What an optimal T2′ certificate looks like

Example 1: NC···H···PH₂ with H1 1.10 Å from C and 2.09 Å from P (doublet), in 6-31G

The reacting complex NC···H···PH₂, with H1 1.10 Å from C and 2.09 Å from P, in a straight line. Its nuclei are fixed at these points, in Å:
H1 −0.433 −0.051 0
C −1.533 −0.022 0
N −2.67 0.008 0
P 1.656 −0.105 0
H5 1.736 0.852 −1
H6 1.736 0.852 1
We keep 17 electrons in 30 localized ROHF/6-31G orbitals of the doublet, and freeze 14 core electrons. Filled in Hartree–Fock: 1 = σ(H1–C), 2 = σ(C–N), 3 = πz(C–N), 4 = π(C–N), 5 = sp(N), 6 = sp(P), 7 = σ(P–H5), 8 = σ(P–H6). Half filled: 9 = p(P). Empty: 10 = σ*(H1–C), 11 = σ*(C–N), 12 = πz*(C–N), 13 = π*(C–N), 14 = σ*(P–H5), 15 = σ*(P–H6). Outer (empty, and beyond the valence shells): 16 = s on H1; 17–20 = s, px, py, pz on C; 21–24 = s, px, py, pz on N; 25–28 = s, px, py, pz on P; 29 = s on H5; 30 = s on H6.

H is the Hamiltonian in these orbitals, defined by its integrals rounded to doubles, and E₀ is its lowest doublet energy, in this finite basis and not the continuum. Energies are in millihartree, measured from the Hartree–Fock energy, rounded to −434.61890 hartree. Hartree–Fock means the solution that our iterations reach, which need not be the lowest. Bounds are proved, rounding errors included, and other numbers are only computed. The bounds are rounded outwards, and the windows between them come from the printed numbers. A solve can stop short of its optimum, usually by under 0.1 millihartree, so two solves of the same program can differ slightly.

A lower bound L comes from a semidefinite program that writes H − L as a sum of squares, plus terms that vanish at this electron number and spin. The P, Q and G conditions supply the squares O†O in which O is a sum of terms a_p a_q (P), of terms a†_p a†_q (Q), or of terms a†_p a_q and a constant (G). The T2′ condition supplies (C + u)†(C + u) + (C + v)(C + v)†, whose three-body parts cancel. Here C is a sum of cubic terms a†_p a_q a_r, and u and v are sums of single annihilators. We take the state with S_z = S, and use the terms of T2′ that change S_z by ½. The dual program minimizes the energy over one- and two-electron density matrices that give the vanishing terms a zero mean and no allowed square a negative one. No real state need have these relaxed density matrices. A square's mean is a quadratic form in its coefficients, so each condition says that this form's matrix has no negative eigenvalue. To write it, we normal-order the terms with respect to Hartree–Fock, and count distinct products of spin-orbital operators as orthonormal.

An upper bound comes from a trial state, for which we try two or more choices of orbitals and starting point, suggested by a rough solve with T2′, and keep the most promising. Apart from the bound, we compute the state's second-order perturbation correction, from a random sample of its terms if there are too many to sum. After the rough solve, each solve starts near the trial state's density matrices or from an earlier solution, so a relaxed value that hardly affects the lower bound can stay too close to the trial state's.

A selected-CI trial state of about 500,000 determinants in localized orbitals gives E₀ ≤ −285.5, and second-order perturbation theory would lower its energy by 2.6. P, Q and G give E₀ ≥ −359.2, so the window between the bounds is 73.7 wide. Adding T2′ gives E₀ ≥ −290.9, a window of 5.4.

Where the energy is. The pair energy of two occupied orbitals is the mean of the terms of H that move an electron from each into the empty orbitals.
pair (a selection) | in the trial state | relaxed, with P, Q and G | relaxed, with T2′ too
1,1: σ(H1–C), σ(H1–C) | −16.7 | −23.5 | −17.1
2,3: σ(C–N), πz(C–N) | −17.7 | −22.1 | −18.1
3,3: πz(C–N), πz(C–N) | −23.9 | −26.1 | −24.2
3,4: πz(C–N), π(C–N) | −37.3 | −43.6 | −37.9
5,5: sp(N), sp(N) | −13.0 | −19.2 | −13.4
8,8: σ(P–H6), σ(P–H6) | −16.9 | −19.5 | −17.2

Where the slack is. The certificate isn't unique, since a conserved quantity such as N̂ times an annihilator can be moved between C and u and v. We move all of those out of C, which makes its coefficients traceless. A block's weight is the sum of its squared coefficients, its rank counts its orthogonal squares that weigh over 1 millihartree, and its slack is the mean of its squares in the trial state. The slacks add up to the window, apart from rounding. With T2′, the ranks can depend on how many squares our solver starts with, and need not be what the optimum requires. With P, Q and G alone:
block | rank | weight | slack
same-spin P | 321 | 17000 | 5.06
opposite-spin P | 382 | 24000 | 10.30
same-spin Q | 2 | 110 | 0.33
opposite-spin Q | 27 | 1900 | 5.86
spin-conserving G | 270 | 34000 | 42.48
spin-flip G | 185 | 10000 | 9.62
With T2′:
block | rank | weight | slack
same-spin P | 112 | 2300 | 0.01
opposite-spin P | 126 | 6300 | 0.07
same-spin Q | 0 | under 1 | 0.00
opposite-spin Q | 3 | 220 | 0.06
spin-conserving G | 29 | 2300 | 0.71
spin-flip G | 28 | 360 | 0.01
T2′ | 68 | 40000 | 4.41

Dressed annihilators. The Hartree–Fock state is annihilated by a_s if s is empty and by a†_s if s is filled. So call a_s the leading term of s, in u if s is empty and in v if it is filled. Let Z be the Gram matrix of the T2′ squares' coefficients, and let W be its block on the leading terms. Column s of Z W⁻¹ defines a square τ_s with the coefficient 1 on the leading term of s and 0 on the other leading terms. Here W is nearly singular, so in forming the τ_s we don't count the leading term of 9↓. With no repulsion, W could be f − μ on the empty orbitals and μ − f on the filled ones, for the Fock matrix f and a Fermi level μ. The table compares them, for the valence orbitals and one outer orbital of each type. It then gives, in thousandths, the trial state's mean of the leading term's square alone (n_s or 1 − n_s, for one spin), its mean of τ_s, and the mean of τ_s at the relaxed density matrices of P, Q and G, where a negative value is a violation. We start the solver with each W_ss near |f_ss − μ|. We stop it once the bound has settled, so a W_ss that hardly affects the bound can still be well off its optimal value.
orbital (a selection) | f_ss | W_ss | leading term alone | τ_s | τ_s, relaxed
1↑ σ(H1–C) | −800 | 444 | 14.0 | 0.41 | −11.0
1↓ σ(H1–C) | −785 | 365 | 15.5 | 0.50 | −12.6
2↑ σ(C–N) | −1219 | 782 | 9.1 | 0.23 | −5.8
2↓ σ(C–N) | −1217 | 712 | 9.3 | 0.27 | −6.1
3↑ πz(C–N) | −496 | 194 | 38.0 | 0.65 | −9.0
3↓ πz(C–N) | −495 | 125 | 38.0 | 0.79 | −5.5
4↑ π(C–N) | −496 | 193 | 38.0 | 0.66 | −9.0
4↓ π(C–N) | −495 | 125 | 38.0 | 0.80 | −5.5
5↑ sp(N) | −615 | 206 | 12.8 | 0.67 | −7.3
5↓ sp(N) | −614 | 147 | 13.3 | 1.04 | −6.6
6↑ sp(P) | −599 | 346 | 10.8 | 0.36 | −6.7
6↓ sp(P) | −528 | 177 | 14.2 | 0.59 | −4.5
7↑ σ(P–H5) | −669 | 392 | 14.5 | 0.23 | −5.1
7↓ σ(P–H5) | −646 | 285 | 15.6 | 0.30 | −5.5
8↑ σ(P–H6) | −669 | 393 | 14.5 | 0.24 | −5.1
8↓ σ(P–H6) | −646 | 285 | 15.6 | 0.30 | −5.6
9↑ p(P) | −404 | 147 | 9.8 | 0.46 | −5.9
9↓ p(P) | 12 | 16 | 8.1 | – | –
10↑ σ*(H1–C) | 653 | 502 | 12.8 | 0.38 | −9.3
10↓ σ*(H1–C) | 678 | 568 | 11.2 | 0.25 | −5.3
11↑ σ*(C–N) | 1148 | 953 | 9.5 | 0.20 | −5.3
11↓ σ*(C–N) | 1150 | 1020 | 9.3 | 0.17 | −4.5
12↑ πz*(C–N) | 280 | 160 | 36.0 | 0.75 | −11.0
12↓ πz*(C–N) | 282 | 226 | 35.5 | 0.57 | −11.5
13↑ π*(C–N) | 280 | 161 | 36.0 | 0.76 | −11.3
13↓ π*(C–N) | 282 | 226 | 35.5 | 0.58 | −11.6
14↑ σ*(P–H5) | 349 | 284 | 16.1 | 0.24 | −4.8
14↓ σ*(P–H5) | 369 | 362 | 14.7 | 0.17 | −4.3
15↑ σ*(P–H6) | 349 | 284 | 16.1 | 0.23 | −4.8
15↓ σ*(P–H6) | 369 | 362 | 14.7 | 0.17 | −4.3
16↑ outer s(H1) | 1066 | 935 | 2.0 | 0.10 | −1.0
17↑ outer s(C) | 869 | 735 | 1.8 | 0.11 | −0.7
18↑ outer px(C) | 991 | 871 | 1.4 | 0.07 | −0.3
21↑ outer s(N) | 1679 | 1453 | 3.4 | 0.07 | −0.4
22↑ outer px(N) | 941 | 795 | 3.9 | 0.10 | −0.8
25↑ outer s(P) | 540 | 471 | 2.0 | 0.09 | −0.1
26↑ outer px(P) | 432 | 403 | 4.1 | 0.13 | −0.5

Off the diagonal, for spin up:
orbitals (a selection) | f_st | W_st
2,5 (occupied) | −163 | 138
6,7 (occupied) | −148 | 136
7,8 (occupied) | −105 | 92
1,2 (occupied) | −63 | 59
10,16 (empty) | −371 | −306
14,29 (empty) | 323 | 273
18,21 (empty) | 314 | 302
10,11 (empty) | 299 | 268

Double excitations. If the state has the amplitude t on the excitation i↑ j↓ → a↑ b↓, then to first order τ_a needs the term −t a†_b↓ a_j↓ a_i↑ and τ_i the term t a†_j↓ a_b↓ a_a↑, in order to vanish on it. First-order perturbation theory with the diagonal of f gives t = −(ai|bj)/Δ, where Δ = f_aa + f_bb − f_ii − f_jj. The trial state's counterpart is ⟨a†_a↑ a†_b↓ a_j↓ a_i↑⟩.
i,j → a,b (a selection) | (ai|bj) | Δ | first-order t | trial state | coefficient in τ_a | in τ_i
1,1 → 10,10: σ(H1–C), σ(H1–C) → σ*(H1–C), σ*(H1–C) | 156 | 2916 | −0.053 | −0.074 | 0.072 | −0.060
2,2 → 11,11: σ(C–N), σ(C–N) → σ*(C–N), σ*(C–N) | 152 | 4734 | −0.032 | −0.037 | 0.034 | −0.036
2,4 → 11,13: σ(C–N), π(C–N) → σ*(C–N), π*(C–N) | 118 | 3144 | −0.038 | −0.038 | 0.035 | −0.038
3,3 → 12,12: πz(C–N), πz(C–N) → πz*(C–N), πz*(C–N) | 160 | 1553 | −0.103 | −0.127 | 0.132 | −0.131
3,4 → 13,12: πz(C–N), π(C–N) → π*(C–N), πz*(C–N) | 16 | 1553 | −0.010 | −0.034 | 0.029 | −0.030
4,2 → 13,11: π(C–N), σ(C–N) → π*(C–N), σ*(C–N) | 118 | 3143 | −0.038 | −0.038 | 0.041 | −0.040
4,3 → 13,12: π(C–N), πz(C–N) → π*(C–N), πz*(C–N) | 129 | 1553 | −0.083 | −0.080 | 0.092 | −0.090
5,5 → 12,12: sp(N), sp(N) → πz*(C–N), πz*(C–N) | 58 | 1791 | −0.032 | −0.039 | 0.046 | −0.065
5,5 → 13,13: sp(N), sp(N) → π*(C–N), π*(C–N) | 57 | 1791 | −0.032 | −0.038 | 0.046 | −0.065
5,5 → 21,21: sp(N), sp(N) → outer s(N), outer s(N) | 93 | 4587 | −0.020 | −0.026 | 0.027 | −0.016
5,5 → 22,22: sp(N), sp(N) → outer px(N), outer px(N) | 66 | 3111 | −0.021 | −0.029 | 0.030 | −0.017
6,6 → 15,15: sp(P), sp(P) → σ*(P–H6), σ*(P–H6) | 43 | 1845 | −0.023 | −0.034 | 0.038 | −0.042
6,6 → 26,9: sp(P), sp(P) → outer px(P), p(P) | −26 | 1571 | 0.017 | 0.022 | −0.024 | 0.024
6,6 → 27,27: sp(P), sp(P) → outer py(P), outer py(P) | 35 | 1985 | −0.018 | −0.024 | 0.023 | −0.017
6,8 → 15,15: sp(P), σ(P–H6) → σ*(P–H6), σ*(P–H6) | −14 | 1963 | 0.007 | 0.024 | −0.023 | 0.025
7,7 → 29,29: σ(P–H5), σ(P–H5) → outer s(H5), outer s(H5) | 75 | 3236 | −0.023 | −0.025 | 0.026 | −0.016
8,6 → 15,15: σ(P–H6), sp(P) → σ*(P–H6), σ*(P–H6) | −14 | 1915 | 0.007 | 0.024 | −0.026 | 0.025
8,8 → 15,15: σ(P–H6), σ(P–H6) → σ*(P–H6), σ*(P–H6) | 134 | 2033 | −0.066 | −0.097 | 0.086 | −0.095
9,7 → 14,9: p(P), σ(P–H5) → σ*(P–H5), p(P) | 19 | 1411 | −0.013 | −0.029 | 0.027 | −0.023

Other terms. These are the largest coefficients of a†_p↓ a_q↓ a_r↑ in some of the τ_s for spin up. Before each we give the integral (sr|pq), to which its product with a†_s contributes.

τ_1, led by σ(H1–C):
p,q,r | (sr|pq) | coefficient
10,10,1: σ*(H1–C), σ*(H1–C), σ(H1–C) | 650 | −0.17
16,16,1: outer s(H1), outer s(H1), σ(H1–C) | 460 | −0.12
1,1,1: σ(H1–C), σ(H1–C), σ(H1–C) | 682 | −0.11
16,10,16: outer s(H1), σ*(H1–C), outer s(H1) | 66 | −0.11
16,16,10: outer s(H1), outer s(H1), σ*(H1–C) | 105 | −0.10
10,16,1: σ*(H1–C), outer s(H1), σ(H1–C) | −120 | 0.09
17,10,10: outer s(C), σ*(H1–C), σ*(H1–C) | −43 | 0.08
10,1,10: σ*(H1–C), σ(H1–C), σ*(H1–C) | 156 | −0.08

τ_5, led by sp(N):
p,q,r | (sr|pq) | coefficient
5,5,5: sp(N), sp(N), sp(N) | 768 | −0.34
22,22,5: outer px(N), outer px(N), sp(N) | 517 | −0.27
21,21,5: outer s(N), outer s(N), sp(N) | 577 | −0.24
21,22,5: outer s(N), outer px(N), sp(N) | −95 | 0.16
23,23,5: outer py(N), outer py(N), sp(N) | 508 | −0.16
24,24,5: outer pz(N), outer pz(N), sp(N) | 508 | −0.16
2,5,5: σ(C–N), sp(N), sp(N) | 26 | −0.12
22,21,5: outer px(N), outer s(N), sp(N) | −95 | 0.11

τ_9, led by p(P):
p,q,r | (sr|pq) | coefficient
9,9,9: p(P), p(P), p(P) | 416 | −0.31
26,26,9: outer px(P), outer px(P), p(P) | 325 | −0.30
6,6,9: sp(P), sp(P), p(P) | 404 | −0.24
25,25,9: outer s(P), outer s(P), p(P) | 307 | −0.22
8,8,9: σ(P–H6), σ(P–H6), p(P) | 351 | −0.21
7,7,9: σ(P–H5), σ(P–H5), p(P) | 351 | −0.21
14,14,9: σ*(P–H5), σ*(P–H5), p(P) | 351 | −0.20
15,15,9: σ*(P–H6), σ*(P–H6), p(P) | 351 | −0.20

τ_12, led by πz*(C–N):
p,q,r | (sr|pq) | coefficient
5,5,3: sp(N), sp(N), πz(C–N) | −176 | −0.22
12,12,12: πz*(C–N), πz*(C–N), πz*(C–N) | 558 | 0.19
5,3,5: sp(N), πz(C–N), sp(N) | −46 | −0.18
3,3,12: πz(C–N), πz(C–N), πz*(C–N) | 528 | 0.15
5,12,5: sp(N), πz*(C–N), sp(N) | 58 | 0.13
12,3,3: πz*(C–N), πz(C–N), πz(C–N) | 160 | 0.13
2,3,5: σ(C–N), πz(C–N), sp(N) | −40 | −0.13
21,21,3: outer s(N), outer s(N), πz(C–N) | −116 | −0.13

How the squares rebuild H. The term a†_s↑ a†_p↓ a_q↓ a_r↑ has the coefficient (sr|pq) in H. The T2′ squares supply it through products of a cubic term with a single operator from u or v, which can carry any of the four indices, and through products of two cubic terms. Up to rounding, the parts in each row add up to the integral.
integral (a selection) | value | single s | single r | single p | single q | two cubic terms | P | Q and G
(1,9|1,10) | −31 | −6 | −1 | −5 | −11 | −3 | 0 | −4
(1,10|1,10) | 156 | 27 | 35 | 22 | 39 | −3 | 18 | 17
(2,4|2,4) | 80 | 25 | 7 | 24 | 5 | 7 | 0 | 12
(2,4|21,23) | 43 | 22 | 5 | 2 | 4 | 9 | 0 | 0
(3,12|3,12) | 160 | 27 | 22 | 18 | 31 | 25 | 1 | 35
(3,12|24,12) | −74 | −9 | −1 | −22 | 14 | −24 | 1 | −32
(4,5|13,5) | −46 | 0 | −12 | −14 | −11 | −6 | 0 | −3
(4,5|21,23) | 43 | 16 | 13 | 10 | −1 | 6 | 0 | 0
(6,9|6,9) | 71 | 36 | 2 | 26 | 3 | 1 | 0 | 3
(8,30|15,30) | −77 | −14 | −31 | −1 | −28 | 2 | −5 | 0
(10,16|10,16) | 84 | −2 | −11 | −2 | −2 | −2 | 103 | 1
(15,30|15,30) | 88 | 1 | 38 | 1 | 33 | 0 | 15 | 0

Example 2: PH at 2.15 Å (triplet), in cc-pVDZ

The definitions and methods carry over from above, with every symbol now referring to this example.

PH, with its nuclei 2.15 Å apart along z. We keep 6 electrons in 18 localized ROHF/cc-pVDZ orbitals of the triplet, and freeze 10 core electrons. Filled in Hartree–Fock: 1 = s(P), 2 = σ(P–H). Half filled: 3 = px(P), 4 = py(P). Empty: 5 = σ*(P–H). Outer (empty, and beyond the valence shells): 6–14 = s, px, py, pz, dxy, dyz, dz², dxz, dx²−y² on P; 15–18 = s, px, py, pz on H.

H is the Hamiltonian in these orbitals, defined by its integrals rounded to doubles, and E₀ is its lowest triplet energy, in this finite basis and not the continuum. Energies are in millihartree, measured from the Hartree–Fock energy, rounded to −341.19692 hartree.

A selected-CI trial state of about 33,000 determinants in localized orbitals gives E₀ ≤ −134.9, and second-order perturbation theory would lower its energy by 0.01. P, Q and G give E₀ ≥ −152.3, so the window between the bounds is 17.4 wide. Adding T2′ gives E₀ ≥ −135.7, a window of 0.8.

Where the energy is.
pair (a selection) | in the trial state | relaxed, with P, Q and G | relaxed, with T2′ too
1,1: s(P), s(P) | −11.5 | −16.3 | −11.6
1,3: s(P), px(P) | −7.3 | −8.1 | −7.3
2,2: σ(P–H), σ(P–H) | −39.0 | −40.5 | −39.0
2,4: σ(P–H), py(P) | −5.5 | −6.2 | −5.6
3,3: px(P), px(P) | −0.1 | −0.3 | −0.1
3,4: px(P), py(P) | −5.4 | −6.7 | −5.4

Where the slack is. With P, Q and G alone:
block | rank | weight | slack
same-spin P | 195 | 27000 | 2.95
opposite-spin P | 216 | 29000 | 3.47
same-spin Q | 0 | under 1 | 0.00
opposite-spin Q | 2 | 190 | 0.52
spin-conserving G | 72 | 19000 | 8.13
spin-flip G | 63 | 5500 | 2.19
With T2′:
block | rank | weight | slack
same-spin P | 84 | 5100 | 0.01
opposite-spin P | 116 | 11000 | 0.02
same-spin Q | 0 | under 1 | 0.00
opposite-spin Q | 0 | under 1 | 0.00
spin-conserving G | 10 | 1000 | 0.11
spin-flip G | 11 | 270 | 0.00
T2′ | 53 | 23000 | 0.55

Dressed annihilators. Here W is nearly singular, so in forming the τ_s we don't count the leading terms of 2↓, 3↓ and 4↓.
orbital (a selection) | f_ss | W_ss | leading term alone | τ_s | τ_s, relaxed
1↑ s(P) | −789 | 440 | 15.7 | 0.16 | −8.4
1↓ s(P) | −604 | 244 | 44.5 | 0.26 | −19.7
2↑ σ(P–H) | −419 | 123 | 100.8 | 0.62 | −13.8
2↓ σ(P–H) | −395 | 89 | 103.2 | – | –
3↑ px(P) | −396 | 59 | 28.8 | 0.42 | 1.1
3↓ px(P) | 54 | 8 | 20.1 | – | –
4↑ py(P) | −396 | 59 | 28.8 | 0.42 | 1.1
4↓ py(P) | 54 | 8 | 20.1 | – | –
5↑ σ*(P–H) | 82 | 59 | 111.5 | 1.42 | −9.2
5↓ σ*(P–H) | 114 | 90 | 87.8 | 0.28 | 7.0
6↑ outer s(P) | 540 | 470 | 2.4 | 0.03 | −0.4
7↑ outer px(P) | 559 | 516 | 4.3 | 0.02 | −0.4
10↑ outer dxy(P) | 599 | 539 | 10.8 | 0.04 | −1.9
15↑ outer s(H) | 656 | 537 | 2.6 | 0.03 | 0.1
16↑ outer px(H) | 1532 | 1280 | 0.4 | 0.00 | −0.1

Off the diagonal, for spin up:
orbitals (a selection) | f_st | W_st
1,2 (occupied) | −100 | 84
12,18 (empty) | 264 | 223
5,15 (empty) | 158 | 100
15,18 (empty) | −146 | −102
6,18 (empty) | 121 | 113

Double excitations.
i,j → a,b (a selection) | (ai|bj) | Δ | first-order t | trial state | coefficient in τ_a | in τ_i
1,1 → 5,5: s(P), s(P) → σ*(P–H), σ*(P–H) | 52 | 1589 | −0.033 | −0.036 | 0.009 | −0.055
1,1 → 7,3: s(P), s(P) → outer px(P), px(P) | −38 | 2006 | 0.019 | 0.024 | −0.027 | 0.014
1,1 → 10,10: s(P), s(P) → outer dxy(P), outer dxy(P) | 47 | 2737 | −0.017 | −0.024 | 0.028 | −0.016
1,1 → 12,12: s(P), s(P) → outer dz²(P), outer dz²(P) | 49 | 2900 | −0.017 | −0.023 | 0.024 | −0.019
1,2 → 5,5: s(P), σ(P–H) → σ*(P–H), σ*(P–H) | −8 | 1380 | 0.006 | 0.037 | −0.055 | 0.057
2,1 → 5,5: σ(P–H), s(P) → σ*(P–H), σ*(P–H) | −8 | 1219 | 0.007 | 0.050 | −0.066 | 0.044
2,1 → 12,5: σ(P–H), s(P) → outer dz²(P), σ*(P–H) | 34 | 1860 | −0.018 | −0.037 | 0.031 | −0.052
2,1 → 13,3: σ(P–H), s(P) → outer dxz(P), px(P) | 44 | 1712 | −0.026 | −0.036 | 0.036 | −0.057
2,2 → 5,5: σ(P–H), σ(P–H) → σ*(P–H), σ*(P–H) | 136 | 1010 | −0.135 | −0.239 | 0.331 | −0.309
3,1 → 10,4: px(P), s(P) → outer dxy(P), py(P) | 71 | 1653 | −0.043 | −0.056 | 0.064 | −0.068
3,2 → 5,3: px(P), σ(P–H) → σ*(P–H), px(P) | 13 | 927 | −0.014 | −0.086 | 0.082 | −0.090
4,1 → 5,11: py(P), s(P) → σ*(P–H), outer dyz(P) | 23 | 1800 | −0.013 | −0.018 | 0.048 | −0.011
4,1 → 8,6: py(P), s(P) → outer py(P), outer s(P) | 50 | 2146 | −0.023 | −0.026 | 0.030 | −0.019
4,1 → 11,5: py(P), s(P) → outer dyz(P), σ*(P–H) | 53 | 1749 | −0.030 | −0.040 | 0.043 | −0.046
4,1 → 12,4: py(P), s(P) → outer dz²(P), py(P) | −40 | 1777 | 0.023 | 0.027 | −0.034 | 0.040

Other terms.

τ_4, led by py(P):
p,q,r | (sr|pq) | coefficient
17,8,17: outer py(H), outer py(P), outer py(H) | 1 | −0.28
3,10,1: px(P), outer dxy(P), s(P) | 71 | −0.25
4,14,1: py(P), outer dx²−y²(P), s(P) | −71 | 0.25
4,8,4: py(P), outer py(P), py(P) | −89 | −0.24
16,8,16: outer px(H), outer py(P), outer px(H) | 0 | −0.23
3,8,3: px(P), outer py(P), px(P) | −5 | −0.23
6,8,6: outer s(P), outer py(P), outer s(P) | 9 | −0.23
5,8,5: σ*(P–H), outer py(P), σ*(P–H) | −6 | −0.23

τ_5, led by σ*(P–H):
p,q,r | (sr|pq) | coefficient
12,5,12: outer dz²(P), σ*(P–H), outer dz²(P) | 59 | 0.71
11,5,11: outer dyz(P), σ*(P–H), outer dyz(P) | 43 | 0.58
13,5,13: outer dxz(P), σ*(P–H), outer dxz(P) | 43 | 0.58
9,5,9: outer pz(P), σ*(P–H), outer pz(P) | 43 | 0.52
17,17,2: outer py(H), outer py(H), σ(P–H) | −198 | −0.48
16,16,2: outer px(H), outer px(H), σ(P–H) | −198 | −0.48
6,5,6: outer s(P), σ*(P–H), outer s(P) | 15 | 0.43
18,5,18: outer pz(H), σ*(P–H), outer pz(H) | 66 | 0.42

τ_10, led by outer dxy(P):
p,q,r | (sr|pq) | coefficient
3,10,3: px(P), outer dxy(P), px(P) | 73 | 0.09
4,10,4: py(P), outer dxy(P), py(P) | 73 | 0.09
1,10,1: s(P), outer dxy(P), s(P) | 47 | 0.08
6,10,6: outer s(P), outer dxy(P), outer s(P) | 11 | 0.08
8,10,8: outer py(P), outer dxy(P), outer py(P) | 17 | 0.08
7,10,7: outer px(P), outer dxy(P), outer px(P) | 17 | 0.08
15,10,15: outer s(H), outer dxy(P), outer s(H) | 0 | 0.07
17,10,17: outer py(H), outer dxy(P), outer py(H) | 0 | 0.07

τ_13, led by outer dxz(P):
p,q,r | (sr|pq) | coefficient
1,5,3: s(P), σ*(P–H), px(P) | 53 | 0.07
3,13,3: px(P), outer dxz(P), px(P) | 73 | 0.07
9,6,3: outer pz(P), outer s(P), px(P) | 47 | 0.06
1,13,1: s(P), outer dxz(P), s(P) | 47 | 0.06
10,13,10: outer dxy(P), outer dxz(P), outer dxy(P) | 24 | 0.05
14,13,14: outer dx²−y²(P), outer dxz(P), outer dx²−y²(P) | 24 | 0.05
3,1,5: px(P), s(P), σ*(P–H) | 54 | 0.05
13,3,3: outer dxz(P), px(P), px(P) | 73 | 0.05

How the squares rebuild H.
integral (a selection) | value | single s | single r | single p | single q | two cubic terms | P | Q and G
(1,3|1,3) | 92 | 52 | 2 | 21 | 2 | 7 | 3 | 5
(1,3|5,13) | 54 | 14 | 1 | 0 | 25 | 9 | 2 | 3
(1,3|6,7) | 66 | 36 | 7 | 1 | 0 | 11 | 5 | 7
(1,3|14,3) | 71 | 21 | 15 | 10 | 1 | 17 | 0 | 7
(1,5|3,13) | 53 | 27 | 2 | 0 | 10 | 9 | 2 | 2
(2,5|2,5) | 136 | 36 | 18 | 20 | 26 | 29 | 5 | 3
(2,5|15,5) | −74 | −19 | −3 | −16 | −1 | −12 | −23 | 1
(2,17|2,17) | 73 | 1 | 30 | 0 | 28 | 3 | 10 | 1
(2,17|5,17) | −68 | −3 | −32 | 0 | −31 | −1 | 1 | 0
(3,14|6,7) | 51 | 5 | 28 | 1 | −4 | 10 | 7 | 3
(5,15|5,15) | 73 | 1 | 36 | 1 | 29 | 4 | 3 | 0
(5,17|5,17) | 65 | 1 | 35 | 1 | 31 | 0 | −2 | −1